Conditions for an energy difference from 2-RDM bounds: 7 electrons in 6 orbitals of NiH(CO)₃

NiH(CO)₃, square planar at the metal. It lies in the yz plane. Bond lengths in Å: Ni–C5 1.76; C5–O6 1.15. We keep 7 electrons in 6 localized ROHF/6-31G orbitals of the doublet, and freeze the other 64. Filled in the mean field: 1 = σ(Ni–C5), 2 = πz(C5–O6), 3 = px(C3) + px(C5) + px(C7). Half filled: 4 = d(Ni). Empty: 5 = π*(C5–O6), 6 = s(Ni).

H = Σ h_pq E_pq + ½ Σ (pq|rs)(E_pq E_rs − δ_qr E_ps), where E_pq = a_p†a_q + b_p†b_q, and a and b annihilate up and down electrons. Our bounds are for this finite model, defined by these rounded integrals, with h_pq = h_qp, (pq|rs) = (qp|rs) = (rs|pq) and all others zero. Repulsion integrals under 2 were replaced by their mean field. All energies are in millihartree.
h11 = −3115, h22 = −2588, h33 = −1943, h44 = −2632, h55 = −2415, h66 = −1499, h12 = 7, h14 = 43, h15 = 3, h16 = 134, h25 = −190, h26 = −2, h45 = 1, h46 = 77
(11|11) = 645, (11|22) = 360, (11|33) = 292, (11|44) = 400, (11|55) = 488, (11|66) = 314, (22|22) = 621, (22|33) = 205, (22|44) = 203, (22|55) = 524, (22|66) = 201, (33|33) = 283, (33|44) = 311, (33|55) = 245, (33|66) = 260, (44|44) = 1012, (44|55) = 264, (44|66) = 379, (55|55) = 561, (55|66) = 248, (66|66) = 278
(12|12) = 18, (13|13) = 21, (14|14) = 6, (15|15) = 60, (16|16) = 37, (23|23) = 2, (25|25) = 152, (26|26) = 2, (34|34) = 6, (35|35) = 4, (36|36) = 24, (46|46) = 26, (56|56) = 8
(11|14) = −4, (11|15) = 2, (11|16) = −81, (11|25) = 110, (11|46) = −24, (22|14) = 6, (22|16) = −43, (22|25) = −113, (22|46) = −5, (22|56) = −2, (33|12) = −3, (33|14) = −2, (33|15) = −6, (33|16) = −3, (33|25) = 35, (33|46) = −6, (44|12) = 3, (44|14) = −41, (44|15) = 6, (44|16) = 47, (44|25) = 46, (44|26) = 2, (44|46) = −112, (44|56) = 7, (55|14) = 5, (55|15) = −2, (55|16) = −71, (55|25) = 17, (55|46) = −11, (66|14) = −7, (66|15) = 2, (66|16) = −3, (66|25) = 39, (66|46) = −17, (66|56) = 2
(12|15) = 31, (12|26) = −4, (12|45) = 2, (12|56) = −9, (13|34) = 5, (13|36) = 7, (14|16) = −5, (14|46) = 10, (15|24) = 2, (15|26) = −8, (15|45) = 3, (15|56) = −16, (16|25) = −24, (16|46) = −5, (23|35) = 3, (25|46) = −4, (26|56) = 3, (34|36) = 9

Let Δ be the energy of the lowest triplet with 8 electrons less that of the lowest doublet with 7, which is the energy of attaching an electron within these orbitals. The difference of two lower bounds only estimates Δ. A rigorous window takes each lower bound against the other state's upper bound, so its width is the sum of the two gaps. Which conditions narrow it? The variational 2-RDM (two-electron reduced density matrix) lower bound, or bootstrap, is a semidefinite program. Its unknowns are the one- and two-body moments (expectation values), and it minimizes ⟨H⟩ under conditions that the true state meets. The moments that it finds, the minimizer, need not be those of any state. They can be taken real, and averaged over spin rotations and the changes of orbitals' signs that leave H unchanged. For an open shell, averaging over rotations makes the program smaller but the bound weaker. We start with the sum rules ⟨N⟩ = 7, ⟨E_pq N⟩ = 7⟨E_pq⟩ and ⟨S²⟩ = ¾ for the doublet, or ⟨N⟩ = 8, ⟨E_pq N⟩ = 8⟨E_pq⟩ and ⟨S²⟩ = 2 for the triplet, and with ⟨O†O⟩ ≥ 0 for every O that removes two electrons (the P condition), adds two (Q) or moves one (G). At each step we try further conditions, going on to larger ones, up to a limit, if none gains much. We shortlist them by their results, and from that list keep for both states the cheapest that narrows the window at least nine tenths as much as the best. Where a cost differs between the states we give the larger.

For orbital 1, say, α1 = a1†a1, β1 = b1†b1, α1′ = 1 − α1, n1 = E11, m1 = 2 − n1, q1 = n1 − 1, S1 is its spin, and z1, s1 and d1 project on zero, single and double occupation. Numbers are computed in floating point unless they are called proved. Proved bounds are rounded outwards. Unproved energies and gains can be off by 1 in their last digit, as we round them so that they add up. Working uses the printed numbers, an expectation value given without working uses the unrounded moments, and a 0 may be a small number rounded.

The upper bounds come from trial states. Their main configurations are given as the number of electrons in each orbital, with their weights rounded down.
With 7 electrons, the lowest doublet eigenvector is at −11242.281, with 222100 96.9%, 202120 2.3%, 212110 0.22%, 022120 0.17%, 112111 0.08%, 220102 0.05%.
With 8 electrons, the lowest triplet eigenvector is at −11081.040, with 222110 97.9%, 122111 1.7%, 112121 0.08%, 022112 0.05%, 220112 0.04%, 212120 0.03%.
They put Δ at 161.241.

Step 1. P, Q and G leave gaps of 2.284 and 2.106. So the difference of the two lower bounds has an error of +0.178, and the window on Δ has width 4.390.

We look at the doublet. We show a few of the moments, rounded, in units of 10⁻⁴. We mostly pick ones that differ a lot from the trial state's, or that a test below depends on.
moment | meaning | trial state | minimizer
d6 | s(Ni) doubly occupied | 9 | 26
m1m3 | holes in σ(Ni–C5) times holes in orbital 3 | 0 | 72
n5n6 | electrons in π*(C5–O6) times electrons in s(Ni) | 12 | 83
S4·S5 | spin correlation of d(Ni) and π*(C5–O6) | −1 | 68
S4·S6 | spin correlation of d(Ni) and s(Ni) | 0 | −22
E61 | an electron from σ(Ni–C5) to s(Ni) | 117 | 136
E51² | a pair from σ(Ni–C5) to π*(C5–O6) | −820 | −975
Against the trial state, the minimizer changes the terms of H that move no electrons by +2.81. Among the others, it saves most on moving an electron from σ(Ni–C5) to s(Ni) (−1.32), then a pair from σ(Ni–C5) to π*(C5–O6) (−0.93), then a pair from orbital 3 to s(Ni) (−0.76).

To find the numbered tests, we scan thousands of simple inequalities at the minimizer, and pick a few that it breaks, favouring short ones with a large estimated gain.

(1) W = 2 S4·S6 + S5·S6 vanishes unless s(Ni) has an unpaired electron. If only orbital 4 has one too, W ≥ −3/2, and if only 5 has, W ≥ −¾. If both have, W is ¾ in the quartet and −¾ ± ½√3 in the doublets. So, rounding down, W ≥ −(13/8) s6.
⟨(13/8) s6 + 2 S4·S6 + S5·S6⟩ = (13/8)(5) + 2(−22) + (−5) ≈ −41, which is impossible. The trial state gives 18.9.

(2) Let T = S1 + S4 + S6, the spin of σ(Ni–C5), d(Ni) and s(Ni), and X = s4 − s1 − s6. If just 4 is singly occupied, X = 1 and a spin is left over, so T² ≥ ¾. Otherwise X ≤ 0. So T² ≥ ¾X.
⟨T² − ¾X⟩ = ⟨(3/2) s1 + (3/2) s6 + 2 S1·S4 + 2 S1·S6 + 2 S4·S6⟩ = (3/2)(7) + (3/2)(5) + 2(−22) + 2(−3) + 2(−22) = −76, which is impossible. The trial state gives 27.1. Mixing in 76/103.1 ≈ 74% of the trial state would repair it, so alone it can close at most that much of the gap.

We look at the triplet.
moment | meaning | trial state | minimizer
q4 | excess electrons in d(Ni) | −1 | 39
q5 | excess electrons in π*(C5–O6) | 10 | −29
s4 | d(Ni) singly occupied | 9995 | 9955
m2q5 | holes in πz(C5–O6) times excess electrons in π*(C5–O6) | 12 | 28
E61 | an electron from σ(Ni–C5) to s(Ni) | 1727 | 1747
Against the trial state, the minimizer changes the terms of H that move no electrons by +3.07. Among the others, it saves most on moving an electron from σ(Ni–C5) to s(Ni) (−1.49), then two electrons from σ(Ni–C5) and πz(C5–O6) to π*(C5–O6) and s(Ni) (−1.00), then an electron from d(Ni) to s(Ni) (−0.69).

(3) X = m2 − q5, or 3 less the electrons in πz(C5–O6) and π*(C5–O6), takes integer values, so X² ≥ X.
⟨X⟩ = ⟨m2 − q5⟩ = 28 − (−29) = 57
⟨X²⟩ = ⟨1 + m2 + 2 z2 − s5 − 2 m2q5⟩ = 10000 + 28 + 2(2) − 9966 − 2(28) = 10
⟨½X(X − 1)⟩ = ½(10) − ½(57) = −23.5, which is impossible. The trial state gives 0.4.

Erdahl's T1 condition is ⟨O†O + OO†⟩ ≥ 0 for any sum O of products of three annihilators. The three-body terms cancel. T2 is like T1, but for products of a creator followed by two annihilators. Braces limit O to some orbitals. Three sets in braces give the orbitals for each of O's three factors. We can ask that a few orbitals have a positive reduced density matrix, with only the electron numbers and spins that the other orbitals can complete. Its higher moments are new unknowns, shared with any other condition on those orbitals.
A condition's cost is its number of Lagrange multipliers: one for an equation or inequality, and r(r + 1)/2 for each spin block with r rows, which makes 2034 for P, Q and G. Its gain is the rise in the bound when we add it and solve again.
To search for good orbitals for a type of condition, we estimate the gains of many choices for one state, solve with up to three of the most promising, and list the best for that state. Other candidates may just take the orbitals of a numbered test. In all we solve with 19 conditions, and list 10.
condition | cost | doublet's gain | triplet's gain | error | width
(2) alone | 1 | 0.280 | 0.000 | −0.102 | 4.110
(3) alone | 1 | 0.000 | 0.453 | +0.631 | 3.937
(2) for every choice of orbitals | 60 | 0.282 | 0.000 | −0.104 | 4.108
density matrix of {1,4,6} | 104 | 0.908 | 0.687 | −0.043 | 2.795
density matrix of {4,5,6} | 104 | 0.193 | 0.811 | +0.796 | 3.386
(1) for every choice of orbitals | 120 | 0.297 | 0.000 | −0.119 | 4.093
T1 on {1,3,4,6} | 220 | 0.458 | 0.545 | +0.265 | 3.387
T2 on {1,4,6}†{1,4}{4,6} | 276 | 0.786 | 0.186 | −0.422 | 3.418
T2 on {1,4,6} | 423 | 0.802 | 0.220 | −0.404 | 3.368
density matrix of {1,4,5,6} | 846 | 1.600 | 1.867 | +0.445 | 0.923
We keep the density matrix of {1,4,5,6}, and the gaps become 0.684 and 0.239. The window is narrower, but the two errors cancel less well than before.

Step 2. The doublet has the larger gap.
moment | meaning | trial state | minimizer
m3n6 | holes in orbital 3 times electrons in s(Ni) | 27 | 44
m3q4 | holes in orbital 3 times excess electrons in d(Ni) | 4 | 15
S2·S4 | spin correlation of πz(C5–O6) and d(Ni) | 1 | 31
S4·S5 | spin correlation of d(Ni) and π*(C5–O6) | −1 | −24
E51E62 | electrons from σ(Ni–C5) to π*(C5–O6) and from πz(C5–O6) to s(Ni) | 19 | 107

The negative eigenvalues of the whole T1 matrix, over spin orbitals, add up to −165 in those units, with most weight on products of the orbitals 245 (41%), 125 (14%), 136 (7%) and 255 (6%). Those of T2 add up to −686, led by 2†24 (15%), 4†25 (10%), 5†45 (8%) and 5†25 (4%).

(4) An odd number of electrons in orbital 3 and s(Ni) leaves a net spin. With Y = m3 − 2 q4 − n6 + 1 and T = S3 + S6, Y + 2Tz is odd, so its square is at least 1, and averaging over rotations gives 3Y² + 4T² ≥ 3.
⟨Y²⟩ = ⟨5 + 3 m3 − 4 q4 − n6 + 2 z3 − 4 s4 + 2 d6 − 4 m3q4 − 2 m3n6 + 4 q4n6⟩ = 50000 + 3(25) − 4(13) − 41 + 2(13) − 4(9986) + 2(13) − 4(15) − 2(44) + 4(2) = 9950
⟨T²⟩ = ⟨¾ s3 + ¾ s6 + 2 S3·S6⟩ = ¾(0) + ¾(15) + 2(0) = 11.25
⟨3Y² + 4T² − 3⟩ = 3(9950) + 4(11.25) − 30000 = −105, which is impossible. The trial state gives 8.7.

(5) X = q4 + n6 − m3, the electrons in orbital 3, d(Ni) and s(Ni) less 3, takes integer values, so X² ≥ X.
⟨X⟩ = ⟨q4 + n6 − m3⟩ = 13 + 41 − 25 = 29
⟨X²⟩ = ⟨1 + m3 + n6 + 2 z3 − s4 + 2 d6 − 2 m3q4 − 2 m3n6 + 2 q4n6⟩ = 10000 + 25 + 41 + 2(13) − 9986 + 2(13) − 2(15) − 2(44) + 2(2) = 18
⟨½X(X − 1)⟩ = ½(18) − ½(29) = −5.5, which is impossible. The trial state gives 3.6. So alone it can close at most 5.5/9.1 ≈ 60% of the gap.

Doublet or quartet limits O to that spin.
We solve with 15 conditions, and list 9.
condition | cost | doublet's gain | triplet's gain | error | width
(5) alone | 1 | 0.021 | 0.000 | +0.424 | 0.902
(4) alone | 1 | 0.041 | 0.000 | +0.404 | 0.882
(5) for every choice of orbitals | 20 | 0.021 | 0.000 | +0.424 | 0.902
T2 on {2,5}†{3}{1,6} | 46 | 0.075 | 0.004 | +0.374 | 0.844
quartet T2 on {1,2,4,5}†{1,5}{2,5} | 78 | 0.036 | 0.000 | +0.409 | 0.887
density matrix of {3,4,6} | 104 | 0.082 | 0.028 | +0.391 | 0.813
doublet T1 on {1,5}{1,2,6}{2,5,6} | 171 | 0.185 | 0.001 | +0.261 | 0.737
T1 on {1,2,5,6} | 220 | 0.210 | 0.001 | +0.236 | 0.712
doublet T1 on {1,6}{2,4,5,6}{2,4,5,6} | 406 | 0.125 | 0.002 | +0.322 | 0.796
We keep T1 on {1,2,5,6}, and the gaps become 0.474 and 0.238.

Step 3. The doublet has the larger gap.
moment | meaning | trial state | minimizer
m1n5 | holes in σ(Ni–C5) times electrons in π*(C5–O6) | 80 | 91
m2n5 | holes in πz(C5–O6) times electrons in π*(C5–O6) | 986 | 994
S2·S4 | spin correlation of πz(C5–O6) and d(Ni) | 1 | 26
S4·S5 | spin correlation of d(Ni) and π*(C5–O6) | −1 | −21
E51E62 | electrons from σ(Ni–C5) to π*(C5–O6) and from πz(C5–O6) to s(Ni) | 19 | 96

(6) This tests the amplitude for moving an electron from σ(Ni–C5) to d(Ni) with the T1 operators u = a1a2a5 and v = a2a4a5, writing (u,v) for ⟨u†v + vu†⟩.
(u,u) = ⟨α1α2α5 + α1′α2′α5′⟩ = ⟨½ n5 + ¼ m1m2 − ¼ m1n5 − ¼ m2n5 + ⅓ S1·S2 + ⅓ S1·S5 + ⅓ S2·S5⟩ = ½(553) + ¼(17) − ¼(91) − ¼(994) + ⅓(−8) + ⅓(1) + ⅓(−20) = 0.5
(v,v) = ⟨α2α4α5 + α2′α4′α5′⟩ = ⟨¼ m2 + ¼ n5 − ¼ m2q4 − ¼ m2n5 + ¼ q4n5 + ⅓ S2·S4 + ⅓ S2·S5 + ⅓ S4·S5⟩ = ¼(513) + ¼(553) − ¼(7) − ¼(994) + ¼(8) + ⅓(26) + ⅓(−20) + ⅓(−21) = 13.25
(u,v) = ⟨a4†a1α2′ − a4†a1α5⟩ = ⟨⅙ E41m2 − ⅙ E41n5 + ⅙ E42E21 + ⅙ E51E45⟩ = ⅙(5) − ⅙(−11) + ⅙(20) + ⅙(4) ≈ 6.7
For O = 3u − v, (O,O) = 9(0.5) + 13.25 − 6(6.7) = −22.45, which is impossible. The trial state gives 6.3. So alone it can close at most 22.45/28.75 ≈ 78% of the gap.

(7) The spin of d(Ni) can couple to πz(C5–O6) only while that holds one electron, and S2·S4 is −¾ in a singlet and ¼ in a triplet. So S2·S4 ≤ ¼ s2.
⟨¼ s2 − S2·S4⟩ = ¼(34) − 26 = −17.5, which is impossible. The trial state gives 7.4. So alone it can close at most 17.5/24.9 ≈ 70% of the gap.

T2′ extends T2 by letting each of its two squares add its own single annihilators, on any of the same orbitals, to O.
We solve with 23 conditions, and list 10. From a long list like this one we also drop some at random, but never the best of all for that state.
condition | cost | doublet's gain | triplet's gain | error | width
(7) alone | 1 | 0.008 | 0.000 | +0.228 | 0.704
(6) alone | 1 | 0.020 | 0.000 | +0.216 | 0.692
T1 on {2}{5}{1,4} | 13 | 0.025 | 0.000 | +0.211 | 0.687
(7) for every choice of orbitals | 30 | 0.011 | 0.041 | +0.266 | 0.660
T2 on {2,4} | 39 | 0.006 | 0.000 | +0.230 | 0.706
density matrix of {1,2,4} | 104 | 0.022 | 0.000 | +0.214 | 0.690
doublet T1 on {2,5}{1,4,6}{2,3,5} | 300 | 0.056 | 0.000 | +0.180 | 0.656
density matrix of {1,2,5,6} | 846 | 0.338 | 0.183 | +0.081 | 0.191
T1 on {1,2,4,5,6} | 875 | 0.079 | 0.002 | +0.159 | 0.631
T2′ on {1,2,5}†{1,2}{1,4,5} | 981 | 0.036 | 0.000 | +0.200 | 0.676
We keep the density matrix of {1,2,5,6}, and the gaps become 0.136 and 0.055.

For comparison, P, Q and G would leave 1.060 and 0.984 with all of T1 at a cost of 2695, or 0.019 and 0.261 with all of T2′ at a cost of 30201.

For the member of the multiplet with Sz = S, which S₊ annihilates, instead of the average over rotations, P, Q and G alone would cost 5772 and leave an energy gap of 1.014 for the doublet and 0.029 for the triplet.

For the conditions that we kept, the Lagrange multipliers write H as a constant plus terms with nonnegative expectation values (a sum-of-squares certificate, too long to print). Rounding them and the trial states, checking in exact arithmetic and rounding the result outwards proves −11242.418 ≤ E(doublet) ≤ −11242.280 and −11081.096 ≤ E(triplet) ≤ −11081.039.
So 161.184 ≤ Δ ≤ 161.379.